The transverse-field Ising model on a polyhedron of 16 triangles and 6 quadrilaterals, at Γ = 1

With Pauli matrices on 16 sites, H = C − Γ Σ Xᵢ and C = Σ J ZᵢZⱼ over 36 bonds:
J = 1 on the path 1–2–…–16, 1–4, 1–7, 2–5, 2–7, 2–8, 3–5, 4–6, 4–7, 5–8, 5–16, 6–15, 7–10, 9–11, 9–12, 9–13, 9–16, 10–15, 11–14, 11–15, 13–15, 13–16
Bound the lowest energy E₀.

Bounds are rounded outwards (lower ones down, upper ones up), and the values g(b) are rounded down before they are summed. Errors come from the printed bounds.

C is least, −20, in 8 configurations, such as {1,3,5,7,9,11,13,15} down, which frustrates 1–7, 2–8, 3–5, 4–6, 9–11, 9–13, 11–15, 13–15. So −20 − 16×1 = −36 ≤ E₀ ≤ −20. Give each site half of its bonds' energy, of size at most ½Σ|J|. Xᵢ anticommutes with that, so E₀ ≥ −4×√(1² + 1.5²) − 4×√(1² + 2²) − 4×√(1² + 2.5²) − 4×√(1² + 3²) ≥ −39.575. That ignores frustration. Sharing out only 0.3C, and bounding the rest by C's minimum, E₀ ≥ −0.7×20 − 4×√(1² + 0.45²) − 4×√(1² + 0.6²) − 4×√(1² + 0.75²) − 4×√(1² + 0.9²) ≥ −33.433.

No off-diagonal element is positive, so E₀ ≥ min Hψ/ψ over configurations, for any ψ > 0 (Barta). Take ψ = r^(C/2) with r = 0.744. If flipping site i raises C by 2bᵢ, then Hψ/ψ = Σ g(bᵢ) with g(b) = −b/2 − 0.744ᵇ, which is at least −3.17 at b = 6, −2.728 at 5, −2.307 at 4, −1.912 at 3, −1.554 at 2, −1.244 at 1, −1 at 0, −0.845 at −1, −0.807 at −2, −0.929 at −3, −1.264 at −4, −1.887 at −5, −2.897 at −6. The worst configuration at 7 of the 27 values of C:
C | configurations | down spins of the worst | Hψ/ψ
−20 | 8 | {1,3,5,7,9,11,13,15} | 4g(4) + 4g(3) + 4g(2) + 4g(1) ≥ −28.068
−18 | 32 | {1,3,5,7,9,12,15} | g(6) + 3g(4) + 2g(3) + 4g(2) + 5g(1) + g(−1) ≥ −27.196
−16 | 112 | {1,3,5,7,9,15} | 2g(6) + 2g(4) + 2g(3) + 4g(2) + 2g(1) + 4g(−1) ≥ −26.862
−2 | 8744 | {1,5,7,9} | 2g(6) + g(4) + g(2) + 3g(1) + 3g(0) + 2g(−1) + 3g(−3) + g(−6) ≥ −24.307
6 | 4736 | {2,4,8,12} | g(5) + 2g(3) + g(2) + 2g(1) + 2g(0) + 2g(−2) + 3g(−3) + 2g(−4) + g(−6) ≥ −22.42
16 | 384 | {2,4} | 2g(5) + 2g(1) + 4g(−2) + 2g(−3) + 2g(−4) + 2g(−5) + 2g(−6) ≥ −25.126
36 | 2 | {} | 4g(−3) + 4g(−4) + 4g(−5) + 4g(−6) ≥ −27.908
The other 20 values of C give at least −25.99, so Barta's bound is E₀ ≥ −28.068.

The eigenvector certifies −24.51945 ≤ E₀ ≤ −24.51944. It has mean X ≈ 0.55, and weight ≈ 0.20 on the 8 minima of C. Optimized Barta and Rayleigh bounds, with sizes counted after symmetry, and errors from that upper end relative to the 4.51944 that it gains below −20:
  log ψ ∝ C (1 parameter): −28.055 (78%) and −23.857 (15%)
  a weight per bond (6 parameters): −26.862 (52%) and −24.164 (7.9%)
  + ZᵢZⱼ at distance 2 (18 parameters, 0.2 s): −25.108 (13%) and −24.433 (1.9%)
  + all ZᵢZⱼ (26 parameters, 0.2 s): −25.017 (11%) and −24.452 (1.5%)
  + any function of each bᵢ (36 parameters, 0.6 s): −24.754 (5.2%) and −24.476 (0.96%)
Minimizing ⟨H⟩ subject only to ⟨O†O⟩ ≥ 0 needs no enumeration. It gives −25.898 (31%; 82 moments) with O spanned by 1 and single Paulis, −25.680 (26%; 224 moments) with bond ZZ too and −24.579 (1.3%; 1836 moments, 4 s) with all bond strings.

The two simple lower bounds at other fields, each retuned, with wC shared out among the sites and the rest bounded by C's minimum:
Γ | w | anticommutation ≥ | r | Barta ≥ | E₀ ≤
0.25 | 0.05 | −23.41 | 0.577 | −21.22 | −20.26
3 | 0.85 | −60.29 | 0.8711 | −54.41 | −50.68
10 | 1 | −164.24 | 0.9537 | −162.37 | −160.85